The saturation field of the Kondo lattice model on the kagome lattice

Spin-½ electrons move on an infinite two-dimensional lattice with sites A, B and C in each cell. Each site i also has a localized spin ½, labelled i′. Each cell's bonds, with the far end's cell offset in brackets, are A–B, A–C, B–C, B–A(1,0), C–A(0,1), B–C(1,−1). Each site has four bonds.

  H = −Σ_bonds t T_ij + Σ_sites J_K S_i·S_i′,

with T_ij = Σ_σ (c†_iσ c_jσ + h.c.), n_i = n_i↑ + n_i↓ and S_i the spin at i. Here t = 1 and J_K = 6. There is n = 1 electron per site. A field adds −ω times the total Sᶻ. What is the least ω = ω_c at which the state with all spins up is a ground state?

Bounds are rounded outwards (lower ones down, upper ones up), and Lanczos's values of Δ up. Percentages come from the printed bounds.

A lower bound on ω_c. The polarized state cannot hop, and is an eigenstate of H with energy 1.5 per site. If one flipped spin changes H by Δ, a dilute gas of them wins for ω < −Δ. Apply 2 S⁻_A − S⁻_A′ − 2 S⁻_B + S⁻_B′, summed over the cells R with phase exp(ik·R) at k = (0, π). Lanczos's recursion from this state has the diagonal elements −5.4, −561/535, ≈−4.3256, ≈−2.4191, ≈−3.1055 and squared couplings 12.84, ≈10.752, ≈6.4531, ≈12.252. Numbers marked ≈ are rounded from exact fractions, which the later steps use. Two vectors give Δ ≤ −7.4163, and further ones −8.2633, −8.5400 and −8.7196.
A larger basis has every configuration, up to translation, that H reaches in a few steps from a flip within one site. With 138 of them, the lowest Δ is about −8.763 at k = (0, 0), −8.809 at (0, π/2), −8.834 at (0, π), −8.817 at (π/3, −π/3), −8.840 at (2π/3, −2π/3), −8.823 at (2π/3, 2π/3) and −8.835 at (π, π/2). At k = (2π/3, −2π/3) the proved bounds are:
steps | configurations | ω_c is at least
1 | 18 | 7.7766
2 | 42 | 8.3526
3 | 84 | 8.7350
4 | 138 | 8.8398
6 | 288 | 8.9382
9 | 606 | 8.9801
11 | 888 | 8.9905
The flip can also fall apart. A hole at k = (0, 0) changes H by at most −3.5000, and a distant down electron at k = (0, 0) by at most −5.5000, so ω_c ≥ 9, which is better.

An upper bound. Spread the terms of one cell of H − ωSᶻ − μ Σ n_i over equivalent places in a cluster operator h. The whole is then a positive sum of symmetric copies of h, so if all spins up is lowest in each, it is an exact ground state. The table has the least ω for which this was proved, with each type of term's total shared equally and with the shares optimized. All sites are equivalent. Sites are named by position, so B10 is site B of cell (1,0).
row | sites | bonds | equal weights | optimized | excess over 9 | seconds
(a) | A00 B00 | 1 | 11.545 | 11.545 | 28% | <0.1
(b) | A00 B00 C00 | 3 | 9.516 | 9.516 | 5.7% | 0.1
(c) | A00 B00 C00 A01 | 4 | 10.667 | 9.487 | 5.4% | 0.7

Row (a), with sites numbered from 1 as listed, has bonds 12. At ω = 11.55 and μ = 0, take
  h = −6 T_12 + 18(S_1·S_1′ + S_2·S_2′)/2 − 34.65(Sᶻ_1 + Sᶻ_2)/2 − 34.65(Sᶻ_1′ + Sᶻ_2′)/2.
All spins up has −30.15. With Sᶻ lower by ½, 1, 3/2, … the lowest levels exceed that by about 0.41, 0.009, 10.11, 13.52, 27.44, 34.66, 52.39, 69.30. So ω_c ≤ 11.55. The table's 11.545 has a separate certificate, not shown, with less rounded coefficients.

Row (b) has bonds 12 13 23. At ω = 9.52 and μ = −0.743, take
  h = −6(T_12 + T_13 + T_23)/3 + 18(S_1·S_1′ + S_2·S_2′ + S_3·S_3′)/3 + 2.229(n_1 + n_2 + n_3)/3 − 28.56(Sᶻ_1 + Sᶻ_2 + Sᶻ_3)/3 − 28.56(Sᶻ_1′ + Sᶻ_2′ + Sᶻ_3′)/3.
All spins up has −21.831. The levels exceed that by about 0.003, 0.004, 0.14, 3.80, 6.97, 9.19, 16.49, 22.84, 28.70, 38.08, 47.60, 57.12. So ω_c ≤ 9.52. The table's 9.516 has a separate certificate.

Row (c) has bonds 12 13 23 34. At ω = 9.49 and μ = −0.82, take
  h = −1.958 T_12 − 3.934(T_13 + T_23)/2 − 0.108 T_34 + 10.997(S_1·S_1′ + S_2·S_2′)/2 + 6.837 S_3·S_3′ + 0.166 S_4·S_4′ + 1.671(n_1 + n_2)/2 + 0.822 n_3 − 0.033 n_4 − 18.137(Sᶻ_1 + Sᶻ_2)/2 − 10.117 Sᶻ_3 − 0.216 Sᶻ_4 − 17.389(Sᶻ_1′ + Sᶻ_2′)/2 − 10.815 Sᶻ_3′ − 0.266 Sᶻ_4′.
All spins up has −21.51. The levels exceed that by about 0.002, 0.002, 0.004, 0.02, 0.14, 0.33, 0.56, 4.18, 7.05, 9.47, 15.84, 22.11, 28.53, 37.43, 47.62, 56.94. So ω_c ≤ 9.49. The table's 9.487 has a separate certificate.

Row (c) is best, and equal weights reach only 9.516. Result: 9 ≤ ω_c ≤ 9.487. So no larger complex can lie more than 0.487 per flip below the best of the trial states. The upper bound comes from the separate certificate for row (c).